Choosing moments to bound the energy of [10]annulene in the Hubbard model

The molecule is C₁₀H₁₀, with the SMILES C1=CC=CC=CC=CC=C1. Its 10 carbons, numbered in that order, have one π orbital each, and the 10 bonds are 1–2–…–10 and 1–10. The Hamiltonian is H = −t Σ hᵢⱼ + U Σ nᵢ↑nᵢ↓, where hᵢⱼ = Σσ (c†ᵢσ cⱼσ + h.c.) hops along a bond. Here t = 1 and U = 3, so energies are in units of t.

E₀ is the lowest energy of this finite lattice model with 10 π electrons. Which of 10 families of constraints raise a lower bound on it most cheaply?

Bounds are rounded outwards (lower ones down, upper ones up), and in the table of candidates, shares between 1.5% and 2% are rounded down. Unless stated otherwise, gaps and percentages come from the printed numbers.

The Hückel levels are ±2, ±1.618 (twice) and ±0.618 (twice), so 10 free electrons close a shell below a gap of 1.236, at a total of −12.94. With the interaction, the best determinant found, which breaks spin symmetry with |n↑ − n↓| up to 0.61, gives E₀ ≤ −5.960, and a Lanczos vector of spin 0 over 63,504 determinants gives E₀ ≤ −7.046. Their difference, 1.086, serves as the correlation energy.

A ground state makes the matrix ⟨A†B⟩ positive semidefinite for A, B in any list of operators, and has ⟨A†(Σnᵢ − 10)⟩ = 0, so the least ⟨H⟩ under these conditions is a lower bound. The first list has 1, cᵢσ, nᵢ, nᵢ↑nᵢ↓, cᵢ↑cᵢ↓, the spins Sᵢ and their adjoints. Averaging over spin rotations, particle–hole conjugation and the 20 permutations of the atoms that preserve H leaves 24 unknown moments, and the bound is −12.945, which up to rounding is no better than dropping the interaction. No state has the optimal moments found. They make atom 1 empty, single and double with probabilities p₀ = 0.000, p₁ = 1.000 and p₂ = 0.000, for which Cauchy–Schwarz limits √(⟨h₁₂⟩² + ⟨h₁,₁₀⟩²) to √(8p₁)(√p₀ + √p₂) = 0.00, yet they have √(1.294² + 1.294²) = 1.83.

At atom 1 the equations of motion are
  [c₁↑, H] = −c₂↑ − c₁₀↑ + 3n₁↓c₁↑,
  [n₁↓c₁↑, H] = 3n₁↓c₁↑ − (n₁↓c₂↑ − S⁻₁c₂↓ + c†₂↓c₁↑c₁↓) − (n₁↓c₁₀↑ − S⁻₁c₁₀↓ + c†₁₀↓c₁↑c₁↓).
They suggest some of these 10 candidates, each taken together with adjoints, spin-rotated images and i ↔ j:
- Hubbard operators: nᵢ↓cᵢ↑ on the 10 atoms
- bond hops: c†ᵢσ cⱼσ′ on the 10 bonds
- spin-dressed electrons: Sᶻᵢcⱼ↑ + S⁻ᵢcⱼ↓ on the 10 bonds
- pair-dressed holes: c†ⱼ↓cᵢ↑cᵢ↓ on the 10 bonds
- electron triples: cᵢ↑cᵢ↓cⱼ↑ on the 10 bonds
- exchange operators: Sᵢ·Sⱼ on the 10 bonds
- distant spin dressings: Sᶻᵢcₖ↑ + S⁻ᵢcₖ↓ on the 10 pairs i, k two bonds apart
- distant pairs: cᵢσ cₖσ′ on the 10 pairs i, k two bonds apart
- three-site density matrices: ρ ⪰ 0 on the 10 connected triples
- four-site density matrices: ρ ⪰ 0 on the 10 connected sets of four

Each round tries every candidate left. The table gives the share of the remaining gap that it closes, and in brackets the moments that it adds. Of those that close at least 2% and a third of the round's largest share, the best per added moment is kept. A row ends when its family is kept. We stop after six rounds. Figures for sets whose bounds aren't printed use unrounded values.

candidate | round 1 | round 2 | round 3 | round 4 | round 5 | round 6
Hubbard operators | 87% (5)
bond hops | 85% (23) | 0% (23) | 7% (22) | 5% (21) | 2% (14) | 3% (14)
spin-dressed electrons | 0% (12) | 49% (15)
pair-dressed holes | 49% (11) | 8% (15) | 1.5% (23) | 3% (29) | 15% (19)
electron triples | 0% (9) | 0% (8) | 0% (8) | 0% (8) | 0% (4) | 0% (4)
exchange operators | 0% (9) | 0% (9) | 0% (9) | 0% (9) | 0% (5) | 0% (5)
distant spin dressings | 0% (12) | 26% (16) | 27% (24)
distant pairs | 0% (16) | 0% (15) | 5% (15) | 0% (14) | 0% (10) | 0% (10)
three-site density matrices | 76% (24) | 16% (22) | 11% (19) | 0.3% (18) | 0% (0) | 0% (0)
four-site density matrices | 91% (247) | 57% (244) | 34% (237) | 25% (229)

round | added | moments | largest block | seconds for the kept set | E₀ ≥ | gap/correlation energy
1 | Hubbard operators | 29 | 6 | 0.07 | −7.793 | 69%
2 | spin-dressed electrons | 44 | 11 | 0.1 | −7.426 | 35%
3 | distant spin dressings | 68 | 16 | 0.1 | −7.323 | 26%
4 | four-site density matrices | 297 | 20 | 1.2 | −7.255 | 19%
5 | pair-dressed holes | 316 | 21 | 1.1 | −7.224 | 16%
6 | bond hops | 330 | 21 | 1.4 | −7.218 | 16%

The spin-dressed electrons work together with the Hubbard operators: they raise the bound by under 0.001 in round 1, but by 0.367 in round 2. Once the Hubbard operators are in, the gain from four-site density matrices falls from 5.347 to 0.425. Leaving one family out of the final set multiplies its gap by 1.38 (Hubbard operators), 1.18 (spin-dressed electrons), 1.24 (distant spin dressings), 1.42 (four-site density matrices), 1.19 (pair-dressed holes) and 1.03 (bond hops).

Here are some uncertified moments of the optima found, beside the symmetry-averaged trial state's. Spin correlations are left out where the energy needn't fix them yet.

moment | round 1 | round 2 | round 6 | trial state
⟨n₁↑n₁↓⟩ | 0.113 | 0.125 | 0.132 | 0.140
⟨h₁₂⟩ | 1.119 | 1.118 | 1.119 | 1.123
⟨S₁·S₂⟩ | – | −0.333 | −0.297 | −0.278

The mean occupations per one-electron orbital, each rounded on its own, are:

level | round 1 | round 2 | round 6 | trial state
−2.000 | 1.936 | 1.910 | 1.893 | 1.904
−1.618 | 1.907 | 1.893 | 1.894 | 1.885
−0.618 | 1.636 | 1.713 | 1.739 | 1.763
0.618 | 0.364 | 0.287 | 0.261 | 0.237
1.618 | 0.093 | 0.107 | 0.106 | 0.115
2.000 | 0.064 | 0.090 | 0.107 | 0.096

With the multipliers checked in interval arithmetic, the families kept give −7.218 ≤ E₀ ≤ −7.046. For other values of U, here is the bracket with the first list and Hubbard operators, and the share of it that one more family closes.

U | 1 | 2 | 4 | 8 | 16
E₀ ≤ | −10.614 | −8.638 | −5.834 | −3.314 | −1.727
E₀ ≥ | −10.747 | −9.078 | −6.783 | −4.321 | −2.394
bond hops | 0% | 0% | 0% | 0% | 0%
spin-dressed electrons | 47% | 50% | 49% | 51% | 54%
pair-dressed holes | 9% | 8% | 7% | 5% | 2%
electron triples | 0% | 0% | 0% | 0% | 0%
exchange operators | 0% | 0% | 0% | 0% | 0%
distant spin dressings | 30% | 28% | 25% | 20% | 10%
distant pairs | 0% | 0% | 0% | 0% | 0%
three-site density matrices | 8% | 12% | 20% | 41% | 60%
four-site density matrices | 30% | 49% | 61% | 74% | 83%